Testing a bound from the variance for a quadratic-plus-quartic potential on the line

(a) A particle on the line has H = −d²/dx² + V with V = x⁴/4 + x²/4 (ħ²/2m = 1). E₀ is its lowest energy. The ground state has no node, so work among even states. By symmetry all formulas are written for x > 0. The state ψ = φ = e^(−x²/2) has mean energy η and variance σ². Let C = η − σ²/4, which is Temple's formula with the gap above φ in the harmonic problem whose lowest state is φ. Prove or refute the claim E₀ ≥ C.
(b) A particle on the line has H = −d²/dx² + V with V = 4x⁴ + x²/4 (ħ²/2m = 1). The state ψ = φ = e^(−5x²/4) has mean energy η and variance σ². Let C = η − σ²/10, which is Temple's formula with the gap above φ in the harmonic problem whose lowest state is φ. The rest is as in (a).
(c) A particle on the line has H = −d²/dx² + V with V = 9x⁴ + x²/4 (ħ²/2m = 1). The state ψ = φ = e^(−3x²/2) has mean energy η and variance σ². Let C = η − σ²/12, which is Temple's formula with the gap above φ in the harmonic problem whose lowest state is φ. The rest is as in (a).

Bounds are rounded outwards (lower ones down, upper ones up), energy variances are rounded up, and in the proof C is rounded towards E₀. Percentages come from the rounded numbers as printed.

(a) For ψ = φ = e^(−x²/2), (H − 1)ψ = (x⁴/4 − 3x²/4)φ. Averaging over the normalized φ², ⟨xⁿ⁺²⟩/⟨xⁿ⟩ = (n + 1)/2, so ⟨x²⟩ = 1/2, ⟨x⁴⟩ = 3/4, ⟨x⁶⟩ = 15/8 and ⟨x⁸⟩ = 105/16. Then
  (ψ, (H − 1)ψ) = ⟨x⁴/4 − 3x²/4⟩ = 3/16 − 3/8 = −3/16
  ‖(H − 1)ψ‖² = ⟨x⁸/16 − 3x⁶/8 + 9x⁴/16⟩ = 105/256 − 45/64 + 27/64 = 33/256
so η = 1 − 3/16 = 13/16 and σ² = 33/256 − (3/16)² = 3/32. So C = 13/16 − (3/32)/4 = 101/128 < 0.7891. Temple's inequality would need a proof that the rest of the spectrum in this sector lies above 13/16 + 4 = 77/16.

Let E₁ be the next level in this sector. The harmonic potential V₀ = x² has levels eₙ = 4n + 1. Since
  V − V₀ + 3/5 = x⁴/4 − 3x²/4 + 3/5 = (1/4)(x² − 3/2)² + 3/80 ≥ 0
min–max gives E₁ ≥ 5 − 3/5 = 22/5. If E₁ ≥ ρ, then (H − E₀)(H − ρ) ≥ 0, so a state of mean energy η₁ < ρ and variance σ₁² gives Temple's bounds η₁ − σ₁²/(ρ − η₁) ≤ E₀ ≤ η₁.

For ψ = (1 + x²/3)φ with φ = e^(−3x²/4), (H − 1)ψ = (x⁶/12 − 5x⁴/12 + x²/6 − 1/6)φ. Averaging over the normalized φ², ⟨xⁿ⁺²⟩/⟨xⁿ⟩ = (n + 1)/3, so ⟨x²⟩ = 1/3, ⟨x⁴⟩ = 1/3, ⟨x⁶⟩ = 5/9, ⟨x⁸⟩ = 35/27, ⟨x¹⁰⟩ = 35/9 and ⟨x¹²⟩ = 385/27. Then
  ‖ψ‖² = ⟨x⁴/9 + 2x²/3 + 1⟩ = 1/27 + 2/9 + 1 = 34/27
  (ψ, (H − 1)ψ) = ⟨x⁸/36 − x⁶/18 − 13x⁴/36 + x²/9 − 1/6⟩ = 35/972 − 5/162 − 13/108 + 1/27 − 1/6 = −119/486
  ‖(H − 1)ψ‖² = ⟨x¹²/144 − 5x¹⁰/72 + 29x⁸/144 − x⁶/6 + x⁴/6 − x²/18 + 1/36⟩ = 385/3888 − 175/648 + 1015/3888 − 5/54 + 1/18 − 1/54 + 1/36 = 121/1944
so η₁ = 1 + (−119/486)/(34/27) = 29/36 and σ₁² = (121/1944)/(34/27) − (7/36)² = 16/1377. Thus E₀ ≥ 29/36 − (16/1377)/(22/5 − 29/36) = 35299/43996 > 0.8023. That exceeds C, so the claim is true here.

So 0.8023 ≤ E₀ ≤ 0.8056, a gap of 0.41% of the zero-point energy. Numerically (uncertified) E₀ ≈ 0.80377. On the same scale the lower bound misses it by 0.18%, and the upper by 0.23%. C ≈ 0.78906 lies below the numerical E₀ by 1.8% of that scale. The next level in this sector is near 5.18, against η ≈ 0.813.

(b) For ψ = φ = e^(−5x²/4), (H − 5/2)ψ = (4x⁴ − 6x²)φ. Averaging over the normalized φ², ⟨xⁿ⁺²⟩/⟨xⁿ⟩ = (n + 1)/5, so ⟨x²⟩ = 1/5, ⟨x⁴⟩ = 3/25, ⟨x⁶⟩ = 3/25 and ⟨x⁸⟩ = 21/125. Then
  (ψ, (H − 5/2)ψ) = ⟨4x⁴ − 6x²⟩ = 12/25 − 6/5 = −18/25
  ‖(H − 5/2)ψ‖² = ⟨16x⁸ − 48x⁶ + 36x⁴⟩ = 336/125 − 144/25 + 108/25 = 156/125
so η = 5/2 − 18/25 = 89/50 and σ² = 156/125 − (18/25)² = 456/625. So C = 89/50 − (456/625)/10 = 10669/6250 < 1.7071. Temple's inequality would need a proof that the rest of the spectrum in this sector lies above 89/50 + 10 = 589/50.

The harmonic potential V₀ = 9x² has levels eₙ = 3(4n + 1). Since
  V − V₀ + 29/6 = 4x⁴ − 35x²/4 + 29/6 = 4(x² − 35/32)² + 37/768 ≥ 0
min–max gives E₁ ≥ 15 − 29/6 = 61/6.

For ψ = (1 + x²)φ with φ = e^(−7x²/4), (H − 2)ψ = (4x⁶ − 8x⁴ + 7x²/2 − 1/2)φ. Averaging over the normalized φ², ⟨xⁿ⁺²⟩/⟨xⁿ⟩ = (n + 1)/7, so ⟨x²⟩ = 1/7, ⟨x⁴⟩ = 3/49, ⟨x⁶⟩ = 15/343, ⟨x⁸⟩ = 15/343, ⟨x¹⁰⟩ = 135/2401 and ⟨x¹²⟩ = 1485/16807. Then
  ‖ψ‖² = ⟨x⁴ + 2x² + 1⟩ = 3/49 + 2/7 + 1 = 66/49
  (ψ, (H − 2)ψ) = ⟨4x⁸ − 4x⁶ − 9x⁴/2 + 3x² − 1/2⟩ = 60/343 − 60/343 − 27/98 + 3/7 − 1/2 = −17/49
  ‖(H − 2)ψ‖² = ⟨16x¹² − 64x¹⁰ + 92x⁸ − 60x⁶ + 81x⁴/4 − 7x²/2 + 1/4⟩ = 23760/16807 − 8640/2401 + 1380/343 − 900/343 + 243/196 − 1/2 + 1/4 = 6871/33614
so η₁ = 2 + (−17/49)/(66/49) = 115/66 and σ₁² = (6871/33614)/(66/49) − (17/66)² < 0.0855. Thus E₀ ≥ 115/66 − 0.0855/(61/6 − 115/66) > 1.7322. That exceeds C, so the claim is true here.

So 1.7322 ≤ E₀ ≤ 1.7425, a gap of 0.59% of the zero-point energy. Numerically (uncertified) E₀ ≈ 1.73970. On the same scale the lower bound misses it by 0.43%, and the upper by 0.16%. C = 1.70704 lies below the numerical E₀ by 1.9% of that scale. The next level in this sector is near 12.0, against η ≈ 1.78.

(c) For ψ = φ = e^(−3x²/2), (H − 3)ψ = (9x⁴ − 35x²/4)φ. Averaging over the normalized φ², ⟨xⁿ⁺²⟩/⟨xⁿ⟩ = (n + 1)/6, so ⟨x²⟩ = 1/6, ⟨x⁴⟩ = 1/12, ⟨x⁶⟩ = 5/72 and ⟨x⁸⟩ = 35/432. Then
  (ψ, (H − 3)ψ) = ⟨9x⁴ − 35x²/4⟩ = 3/4 − 35/24 = −17/24
  ‖(H − 3)ψ‖² = ⟨81x⁸ − 315x⁶/2 + 1225x⁴/16⟩ = 105/16 − 175/16 + 1225/192 = 385/192
so η = 3 − 17/24 = 55/24 and σ² = 385/192 − (17/24)² = 433/288. So C = 55/24 − (433/288)/12 = 7487/3456 < 2.1664. Temple's inequality would need a proof that the rest of the spectrum in this sector lies above 55/24 + 12 = 343/24.

The harmonic potential V₀ = 16x² has levels eₙ = 4(4n + 1). Since
  V − V₀ + 7 = 9x⁴ − 63x²/4 + 7 = 9(x² − 7/8)² + 7/64 ≥ 0
min–max gives E₁ ≥ 20 − 7 = 13.

For ψ = (1 + 9x²/8)φ with φ = e^(−9x²/4), (H − 2)ψ = (81x⁶/8 − 27x⁴/2 + 49x²/16 + 1/4)φ. Averaging over the normalized φ², ⟨xⁿ⁺²⟩/⟨xⁿ⟩ = (n + 1)/9, so ⟨x²⟩ = 1/9, ⟨x⁴⟩ = 1/27, ⟨x⁶⟩ = 5/243, ⟨x⁸⟩ = 35/2187, ⟨x¹⁰⟩ = 35/2187 and ⟨x¹²⟩ = 385/19683. Then
  ‖ψ‖² = ⟨81x⁴/64 + 9x²/4 + 1⟩ = 3/64 + 1/4 + 1 = 83/64
  (ψ, (H − 2)ψ) = ⟨729x⁸/64 − 81x⁶/16 − 1287x⁴/128 + 107x²/32 + 1/4⟩ = 35/192 − 5/48 − 143/384 + 107/288 + 1/4 = 377/1152
  ‖(H − 2)ψ‖² = ⟨6561x¹²/64 − 2187x¹⁰/8 + 15633x⁸/64 − 621x⁶/8 + 673x⁴/256 + 49x²/32 + 1/16⟩ = 385/192 − 35/8 + 6755/1728 − 115/72 + 673/6912 + 49/288 + 1/16 = 209/768
so η₁ = 2 + (377/1152)/(83/64) = 3365/1494 and σ₁² = (209/768)/(83/64) − (377/1494)² < 0.147. Thus E₀ ≥ 3365/1494 − 0.147/(13 − 3365/1494) > 2.2386. That exceeds C, so the claim is true here.

So 2.2386 ≤ E₀ ≤ 2.2524, a gap of 0.61% of the zero-point energy. Numerically (uncertified) E₀ ≈ 2.24892. On the same scale the lower bound misses it by 0.46%, and the upper by 0.15%. C ≈ 2.16638 lies below the numerical E₀ by 3.7% of that scale. The next level in this sector is near 15.7, against η ≈ 2.29.